Random pinning in a harmonic rock-salt lattice: the zero-point energy

Atoms of mass 1 (A) and 1/4 (B) on the infinite rock-salt lattice (simple cubic, with A and B sites alternating) have one displacement x each. An A site (1/2 of all) has 6 neighbours, and a B site has 6 neighbours. A bond costs ½K(x_i − x_j)², with K = 1, and each B site has a tether x². Independently, with probability 1/2, each tether has its stiffness multiplied by 9.
Bound the quantum ground-state energy per atom, e, with ħ = 1.

Bounds and ranges, including those in percent, are rounded outwards (lower ends down, upper ends up). Gaps and other percentages come from the printed bounds.

Let ξ = 1 or 9 be the factor on a tether's stiffness, so that ξ_k = ⟨ξᵏ⟩ = 5, 41, 365, 3281. With D the force-constant matrix in mass-weighted coordinates, e = ½ tr √D per atom. This is 1.996479 to 1.996480 if every ξ = 1, and 3.051322 to 3.051323 if every ξ = 9. It is jointly concave in the ξ's and, as a trace norm, jointly convex in their square roots. By Jensen's inequality, the uniform crystal with ξ = 5 gives e ≤ 2.597, and that with ξ = 4 = ⟨√ξ⟩² gives e ≥ 2.465. Raising one ξ lowers D^(−1/2), and with it the slope of e in any other, so e is also concave in the probability. Two pure domains thus give e ≥ 1/2 × 1.996479 + 1/2 × 3.051322 ≥ 2.523.

At most μ₀ = 1 mode per atom can have ω > 0. The moments μ_k = tr Dᵏ per atom are sums over closed walks on the atoms. Staying has the weight 6/m on A and (6 + 2ξ)/m on B, and stepping along a bond −K/m. Using one tether j times brings a factor ξ_j:
μ₁ = 15 + 4ξ₁ = 35
μ₂ = 330 + 192ξ₁ + 32ξ₂ = 2602
μ₃ = 8100 + 7200ξ₁ + 2304ξ₂ + 256ξ₃ = 232004
μ₄ = 204264 + 241920ξ₁ + 113664ξ₂ + 24576ξ₃ + 2048ξ₄ = 21763816

Now 2e sums ω over the modes, and μ_k sums ω²ᵏ. By Hölder's inequality, e ≤ ½√(μ₀μ₁) ≤ 2.9581 and e ≥ ½√(μ₁³/μ₂) ≥ 2.0296. Polynomials that are nonnegative for ω ≥ 0 and have no odd power beyond ω, summed over the modes, do better:
(ω − 3)²(ω − 10)²(ω² + 26ω + 199) = ω⁶ − 248ω⁴ + 26191ω² − 131820ω + 179100 ≥ 0, so 263640e ≤ 179100μ₀ + 26191μ₁ − 248μ₂ + μ₃, or e ≤ 2.5888.
ω(ω − 5)²(ω − 10)²(11ω³ + 330ω² + 3475ω + 13500) = 11ω⁸ − 2850ω⁶ + 256875ω⁴ − 11562500ω² + 33750000ω ≥ 0, so 67500000e ≥ 11562500μ₁ − 256875μ₂ + 2850μ₃ − 11μ₄, or e ≥ 2.3423.

Such polynomials with n double roots need the moments up to μ_2n, and the best roots are Gauss nodes. The moments are exact, from an expansion in the fluctuations of ξ with the listed number of terms.
n | μ_2n/μ_(2n−1) | terms | e ≥ | e ≤ | gap/upper bound | seconds from n − 1 to n
2 | 93.8 | 63 | 2.350 | 2.582 | 9.0% | 0.003
3 | 96.0 | 211 | 2.5205 | 2.5250 | 0.18% | 0.006
4 | 96.2 | 653 | 2.52192 | 2.52468 | 0.11% | 0.009
5 | 96.3 | 1985 | 2.52288 | 2.52437 | 0.059% | 0.02
6 | 96.3 | 5958 | 2.524168 | 2.524244 | 0.0030% | 0.06
8 | 96.3 | 51598 | 2.524207 | 2.524237 | 0.0012% | 0.6
9 | 96.3 | 150262 | 2.524234 | 2.524237 | 0.00012% | 2
In all, 2.524234 ≤ e ≤ 2.524237.

The random mixture lies 0.013% to 0.014% above two pure domains. At other probabilities, with n = 11:
probability | μ₁ | μ₂ | e ≥ | e ≤ | excess over domains
0.1 | 22.2 | 963.6 | 2.102093 | 2.102096 | 0.006% to 0.007%
0.25 | 27 | 1578 | 2.260451 | 2.260455 | 0.011% to 0.012%
0.75 | 43 | 3626 | 2.787851 | 2.787852 | 0.008% to 0.009%
0.9 | 47.8 | 4240.4 | 2.945950 | 2.945951 | 0.003% to 0.004%